The vertical singlet–triplet gap of trichloroethylene, by partitioning

Trichloroethylene, C₂HCl₃, has the SMILES ClC=C(Cl)Cl, whose order numbers its heavy atoms. It is held planar, with these (y, z) in Å: Cl1 (0.27, 2.11), C2 (−0.45, 0.57), C3 (0.26, −0.56), Cl4 (1.97, −0.61), Cl5 (−0.53, −2.08), H on C2 (−1.53, 0.56). Ĥ is the Coulomb Hamiltonian of 30 electrons (34 more are frozen) in 16 orbitals: 15a′² 16a′² 17a′² 18a′² 19a′² 20a′² 21a′² 4a″² 22a′² 5a″² 23a′² 6a″² 24a′² 25a′² 7a″² of Hartree–Fock (RHF) in cc-pVDZ, and the lowest of the 6 virtual combinations closest to the STO-3G space. Its rounded integrals define a finite-basis problem, not the continuum one. Energies are in mEh, with totals counted from E(RHF) = −1454.788 Eh. The Fock levels are 15a′ −1246 (28% on C3), 16a′ −1167 (56% on Cl1), 17a′ −1126 (50% on Cl4), 18a′ −993 (29% on C2), 19a′ −777 (30% on C2), 20a′ −684 (31% on Cl5), 21a′ −649 (29% on Cl1), 4a″ −592 (30% on C3), 22a′ −568 (26% on Cl1), 5a″ −510 (65% on Cl1), 23a′ −501 (47% on Cl5), 6a″ −485 (58% on Cl4), 24a′ −480 (60% on Cl1), 25a′ −458 (41% on Cl4), 7a″ −364 (29% on C2) and 8a″ 220 (47% on C2). Percentages are uncertified weights of orbitals on atoms and, below, of vectors in excitations i → a of the RHF determinant (only the largest are listed). The active orbitals are then relaxed to minimize the mean energy of the two states below (CASSCF), and keep their names.

Bound G = E(triplet) − E(singlet) between the lowest states of each spin in these orbitals (labels in Cs), from growing sets of perturbatively selected configurations. Bounds are rounded outwards. Widths are taken from the printed bounds; other table entries, intermediate steps and diagnostics use unrounded values.

As an exception, the bounds on G come from the printed bounds on the two energies. The Ritz bound U is rounded up.

Each set starts from the heaviest configuration in its spin's lowest state, as found by an untimed diagonalization. The kept configurations give a Ritz bound U, with residual r. Replacing Ĥ's block among the others by anything smaller gives a lower bound, as a small Schur complement. Two choices are a flat floor q, and a scaled diagonal U + κ(D − U), with D each configuration's mean energy. The best q and κ are found from that whole block, and proved by Cholesky factorizations. For small r, the scaled bound is usually about U − e₂/κ, where e₂ = Σr²/(D − U) is the second-order correction.

The singlet (81 ¹A′ states) starts from RHF's occupations. Its largest second-order terms are 12.8 (7a″² → 8a″²), 7.24 (4a″ 7a″ → 8a″²) and 3.18 (4a″² → 8a″²). With a residual norm of 139.94 and q = 314, the flat bound is 158.25 − √(155.75² + 139.94²) ≈ −51.2.
kept | ms | U | ‖r‖ | q | flat bound | e₂ | κ | scaled bound | state that limits κ
1 | 4 | 2.6 | 140 | 314 | −51.2 | 26.0 | 0.70 | −32.2 | 19% 23a′ 25a′ → 8a″²
3 | 2 | −20.6 | 79.6 | 315 | −40.3 | 5.72 | 0.71 | −29.1 | 19% 23a′ 25a′ → 8a″²
6 | 2 | −25.0 | 39.9 | 318 | −30.1 | 1.22 | 0.71 | −26.9 | 20% 23a′ 25a′ → 8a″²
12 | 2 | −25.77 | 26.8 | 322 | −27.93 | 0.468 | 0.71 | −26.45 | 20% 23a′ 25a′ → 8a″²
22 | 2 | −26.04 | 16.8 | 410 | −26.72 | 0.183 | 0.71 | −26.31 | 21% 23a′ 25a′ → 8a″²
36 | 3 | −26.200 | 6.69 | 754 | −26.261 | 0.0296 | 0.71 | −26.245 | 22% 23a′ 25a′ → 8a″²
With 22 kept, the scaled bound is 0.080 under the uncertified −26.230, and the flat one 0.49. Plain U − e₂ is no bound: with 1 kept it gives −23.4, above that −26.230.

The triplet (65 ³A′ states) starts from 7a″ → 8a″. Its largest second-order terms are 38.3 (4a″ → 8a″), 1.40 (5a″ → 8a″) and 0.593 (4a″ 5a″ → 8a″²). With a residual norm of 102.93 and q = 376, the flat bound is 268.80 − √(107.20² + 102.93²) ≈ 120.1.
kept | ms | U | ‖r‖ | q | flat bound | e₂ | κ | scaled bound | state that limits κ
1 | 2 | 161.7 | 103 | 376 | 120.1 | 40.8 | 0.72 | 116.2 | 20% 18a′ 25a′ → 8a″²
3 | 2 | 126.4 | 25.4 | 380 | 123.7 | 0.928 | 0.73 | 125.0 | 21% 18a′ 25a′ → 8a″²
5 | 2 | 125.73 | 19.3 | 631 | 124.99 | 0.329 | 0.73 | 125.27 | 21% 18a′ 25a′ → 8a″²
11 | 2 | 125.45 | 10.2 | 753 | 125.27 | 0.0767 | 0.73 | 125.34 | 22% 18a′ 25a′ → 8a″²
18 | 2 | 125.392 | 5.42 | 755 | 125.342 | 0.0248 | 0.73 | 125.355 | 24% 18a′ 25a′ → 8a″²
29 | 2 | 125.377 | 3.80 | 770 | 125.352 | 0.0115 | 0.79 | 125.360 | 24% 20a′ 25a′ → 8a″²
With 18 kept, the scaled bound is 0.0090 under the uncertified 125.364, and the flat one 0.022. Ignoring the signs outside the kept 18, as Gershgorin's discs do, would cut κ from 0.73 to 0.39.

Factorizations show that no other symmetry of either spin in this space falls below its bound. Row by row, with the better lower bound, G lies in [117.5, 193.9], [145.6, 155.5], [150.27, 152.63], [151.11, 151.90], [151.395, 151.702] and [151.560, 151.622]. The last is [4.1241, 4.1259] eV, with a width of 0.041% of the uncertified |G| = 151.6 mEh. In this space the singlet is lower, as row 1 is the first to show.